Cutting an octagonal prism into fragments: lower bounds in the attractive Hubbard model

The 16 sites have one orbital each, and the 24 bonds are 1–2–…–8, 9–10–…–16, 1–8, 1–9, 2–10, 3–11, 4–12, 5–13, 6–14, 7–15, 8–16 and 9–16. The Hamiltonian is H = −t Σ hᵢⱼ + U Σ nᵢ↑nᵢ↓, where hᵢⱼ = Σσ (c†ᵢσ cⱼσ + h.c.) hops along a bond. Here t = 1 and U = −2, so energies are in units of t.

We bound E₀, the lowest energy of this finite lattice model with 16 electrons, using interacting pieces of at most six sites.

Bounds are rounded outwards (lower ones down, upper ones up). Gaps and percentages come from the printed numbers.

From above, the best determinant found gives −31.351 and a matrix-product state of bond dimension 200 gives E₀ ≤ −31.957, with a hopping energy of −21.8. For a lower bound, put xᵢ = nᵢ − 1 and qᵢ = xᵢ²/2. Since Σxᵢ = 0, the on-site terms equal −2Σqᵢ. If H is cut into pieces, E₀ is at least the sum of their lowest eigenvalues, each taken over all electron numbers N and spins S (Anderson's bound).

Start with the stars (a site and its neighbours). Each term is shared equally among those of the 16 pieces that contain it. Like pieces share a row.

piece | how many | N, S | energy ≥
−(1/2)(h₁₂ + h₂₃ + h₂,₁₀) − (1/2)(q₁ + q₂ + q₃ + q₁₀) | 16 | tie, 2 to 6 electrons | −2.4242

So E₀ ≥ −16×2.4242 = −38.7872. The pieces' ground states disagree: ⟨q₁⟩ is 0.278 in {1, 2, 8, 9} but 0.386 in {1, 9, 10, 16} (the symmetry-averaged trial state has 0.316). Moving a little of a term to the piece where it contributes the higher energy raises the sum.

The next table tunes the shares, then adds a free-electron piece that spans the whole graph (its minimum is −Σ|one-electron levels|), and then lets overlapping pieces trade terms Sᵢ·Sⱼ, xᵢxⱼ and longer hops that cancel in the sum.

pieces | how many | sites in each | equal | tuned | free piece | trades | gap/hopping energy | seconds
bonds | 24 | 2 | −56.67 | −56.67 | −37.70 | −37.70 | 26% | 0.2
stars | 16 | 4 | −38.79 | −36.85 | −35.06 | −35.06 | 14% | 0.3
connected triples | 48 | 3 | −43.85 | −42.88 | −35.91 | −35.91 | 18% | 0.4
squares | 8 | 4 | −41.07 | −41.07 | −36.54 | −36.54 | 21% | 0.2
connected sets of four | 88 | 4 | −42.54 | −36.32 | −35.06 | −34.90 | 14% | 1.9
fused squares (joined in pairs where they share a bond) | 8 | 6 | −36.88 | −35.59 | −34.74 | −33.82 | 8.5% | 2.6
bonds with all their neighbours | 24 | 6 | −37.50 | −35.59 | −34.64 | −33.53 | 7.2% | 7.7

For the bonds with all their neighbours, the three steps remove 34%, 17% and 20% of the equal shares' gap. The connected triples end above the squares, although the latter have up to four sites.

Here is a whole certificate on the fused squares, with the shares from the column “trades” rounded. Copies are images under the symmetries of H. A piece's slack is its mean in the symmetry-averaged trial state less its bound.

piece | copies | N, S | energy ≥ | slack
−0.4(h₁₂ + h₂₃ + h₉,₁₀ + h₁₀,₁₁) − 0.15(h₁₉ + h₁,₁₁ + h₃₉ + h₃,₁₁) − 0.7h₂,₁₀ − 0.05(q₁ + q₃ + q₉ + q₁₁) − 1.9(q₂ + q₁₀) − 0.05(S₁·S₉ + S₃·S₁₁) + 0.1S₂·S₁₀ | 8 | 6, 0 | −3.611 | 0.188
−0.2(h₁₂ + h₁₈ + h₂₃ + h₃₄ + h₄₅ + h₅₆ + h₆₇ + h₇₈ + h₉,₁₀ + h₉,₁₆ + h₁₀,₁₁ + h₁₁,₁₂ + h₁₂,₁₃ + h₁₃,₁₄ + h₁₄,₁₅ + h₁₅,₁₆) + 0.15(h₁,₁₁ + h₁,₁₅ + h₂,₁₂ + h₂,₁₆ + h₃₉ + h₃,₁₃ + h₄,₁₀ + h₄,₁₄ + h₅,₁₁ + h₅,₁₅ + h₆,₁₂ + h₆,₁₆ + h₇₉ + h₇,₁₃ + h₈,₁₀ + h₈,₁₄) | 1 | free | −5.063 | 0.488

So E₀ ≥ −8×3.611 − 5.063 = −33.951. The slacks of all copies add up to 1.992, which is this certificate's gap up to rounding, and 76% of that lies in the piece on {1, 2, 3, 9, 10, 11} and its images. The best entry in the table of all the cuts gives −33.53 ≤ E₀ ≤ −31.957.